Free energy of a lattice gas with plaquette interactions

Each site of the infinite square lattice is empty (0) or occupied (1). Every 2×2 block has Boltzmann weight 1 with no particle, one particle or four particles; 2 with just an adjacent pair; and is otherwise forbidden. Bound κ = lim Z^(1/N), where Z sums these weights on a rectangle of N sites with free boundaries. The free energy per site is −kT ln κ.

Bounds are rounded outwards (lower ones down, upper ones up), and the gaps between them come from the printed numbers.

Let λₙ and μₙ be the growth factors of Z per row on an open strip and on a cylinder, with rows of n sites. Building Z column by column instead uses a matrix S that is symmetric, because the weights are mirror symmetric. Rayleigh's principle for S, with half of a strip as trial vector, gives κ^(n−m) ≥ λₙ/λₘ for odd m < n, and tr Sⁿ gives κⁿ ≤ μₙ for even n (Calkin–Wilf).

Each growth factor is the top eigenvalue of a transfer matrix T. Rows equivalent under spatial symmetry form one class. Entry (i, j) sums the weights of all rows of class j that can follow one of class i. Rows that are forbidden, or that nothing can follow, are left out.

Strip of 1, on 0, 1: T = [1 1; 1 1], so λ₁ = 2.
Strip of 2, on 00, 01, 11: T = [1 2 2; 1 2 0; 2 0 1] has the characteristic factor x³ − 4x² − x + 8, so λ₂ ≈ 3.6813.
Cylinder of 2, joined both ways round, on 00, 01, 11: T = [1 2 4; 1 4 0; 4 0 1] has the characteristic factor x³ − 6x² − 9x + 62, so μ₂ ≈ 5.6512.
Strip of 3, on 000, 001, 010, 011, 101, 111: T = [1 2 1 4 1 4; 1 3 0 0 2 0; 1 0 4 0 0 0; 2 0 0 2 0 0; 1 4 0 0 4 0; 4 0 0 0 0 1] maps (28, 19, 8, 10, 29, 17) to (211, 143, 60, 76, 220, 129), so 60/8 ≤ λ₃ ≤ 76/10. Numerically, λ₃ ≈ 7.5570.
Cylinder of 3, on 000, 001, 011, 111: T = [1 3 6 8; 1 4 0 0; 2 0 4 0; 8 0 0 1] has the characteristic factor x³ − 6x² − 70x + 267, so μ₃ ≈ 10.282.
Strip of 4, on 0000, 0001, 0010, 0011, 0101, 0110, 0111, 1001, 1011, 1111: T = [1 2 2 4 2 2 8 1 4 8; 1 3 1 2 2 0 0 2 4 0; 1 1 4 0 4 0 0 0 0 0; 2 2 0 2 0 0 0 0 2 0; 1 2 4 0 8 0 0 0 0 0; 2 0 0 0 0 4 0 0 0 0; 4 0 0 0 0 0 2 0 0 0; 1 4 0 0 0 0 0 4 0 0; 2 4 0 2 0 0 0 0 4 0; 8 0 0 0 0 0 0 0 0 1] maps (53, 24, 18, 16, 27, 10, 17, 14, 22, 32) to (769, 345, 257, 230, 389, 146, 246, 205, 322, 456), so 456/32 ≤ λ₄ ≤ 205/14. Numerically, λ₄ ≈ 14.441.
Cylinder of 4, on 0000, 0001, 0011, 0101, 0111, 1111: T = [1 4 8 2 16 16; 1 5 0 4 0 0; 2 0 4 0 0 0; 1 8 0 16 0 0; 4 0 0 0 4 0; 16 0 0 0 0 1] maps (59, 12, 7, 33, 14, 48) to (1221, 251, 146, 683, 292, 992), so 992/48 ≤ μ₄ ≤ 251/12. Numerically, μ₄ ≈ 20.719.
Cylinder of 6, on 000000, 000001, 000011, 000101, 000111, 001001, 001011, 001111, 010101, 010111, 011011, 011111, 111111: T = [1 6 12 6 24 3 24 48 2 24 12 96 64; 1 7 4 9 4 4 16 0 4 16 0 0 0; 2 4 8 0 0 0 8 0 0 0 8 0 0; 1 9 0 24 0 0 0 0 16 0 0 0 0; 4 4 0 0 4 0 0 0 0 4 0 0 0; 1 8 0 0 0 16 0 0 0 0 0 0 0; 2 8 4 0 0 0 16 0 0 0 0 0 0; 8 0 0 0 0 0 0 4 0 0 0 0 0; 1 12 0 48 0 0 0 0 64 0 0 0 0; 4 16 0 0 4 0 0 0 0 16 0 0 0; 4 0 16 0 0 0 0 0 0 0 16 0 0; 16 0 0 0 0 0 0 0 0 0 0 4 0; 64 0 0 0 0 0 0 0 0 0 0 0 1] maps (298, 29, 13, 54, 18, 8, 13, 30, 165, 26, 21, 60, 231) to (24910, 2427, 1088, 4495, 1484, 658, 1088, 2504, 13798, 2144, 1736, 5008, 19303), so 658/8 ≤ μ₆ ≤ 1088/13. Numerically, μ₆ ≈ 83.527.

Each eigenvalue lies between a Rayleigh quotient and the largest ratio (Tv)ᵢ/vᵢ of a positive vector (Collatz–Wielandt), and what follows uses those enclosures unrounded, or the exact values. The table skips some odd n, takes the best m, and gives the least gap so far in ln κ over the estimated entropy, Δ ≈ 0.14 per site.
n | m | κ ≥ | κ ≤ | gap/Δ | time
2 | 1 | 1.8406 | 2.3773 | 183% | <0.01 s
3 | 1 | 1.9438 | – | 144% | <0.01 s
4 | 1 | 1.9328 | 2.1335 | 67% | <0.01 s
5 | 3 | 2.0192 | – | 39% | <0.01 s
6 | 3 | 1.9766 | 2.0908 | 25% | <0.01 s
8 | 3 | 1.9977 | 2.0800 | 21% | <0.01 s
10 | 3 | 2.0115 | 2.0768 | 20% | 0.02 s
12 | 5 | 2.0231 | 2.0758 | 18% | 0.06 s
14 | 5 | 2.03342 | 2.07540 | 15% | 0.3 s
15 | 13 | 2.07512 | – | 0.096% | 0.2 s
16 | 5 | 2.04066 | 2.07526 | 0.048% | 1 s

Parity matters here: λ₅/λ₄ = 2.134 exceeds κ. The trial vector may also weight the states 0, 1 along each side of the strip: (1, 3) lifts √(λ₃/λ₁) from 1.9438 to 2.0696, and (0, 1) lifts √(λ₅/λ₃) from 2.01924 to 2.07431.

Altogether 2.07512 ≤ κ ≤ 2.07526, so 0.730018 ≤ ln κ ≤ 0.730087. With all weights raised to the powers 1 ∓ 0.02, μ₁₆ gives κ ≤ 2.05123 and κ ≤ 2.09985. As ln κ is convex in that power, chords to κ ≥ 2.07512 bound its slope, the mean log weight per site: 0.578 ≤ ⟨ln w⟩ ≤ 0.593. So the entropy has 0.137 ≤ ln κ − ⟨ln w⟩ ≤ 0.153.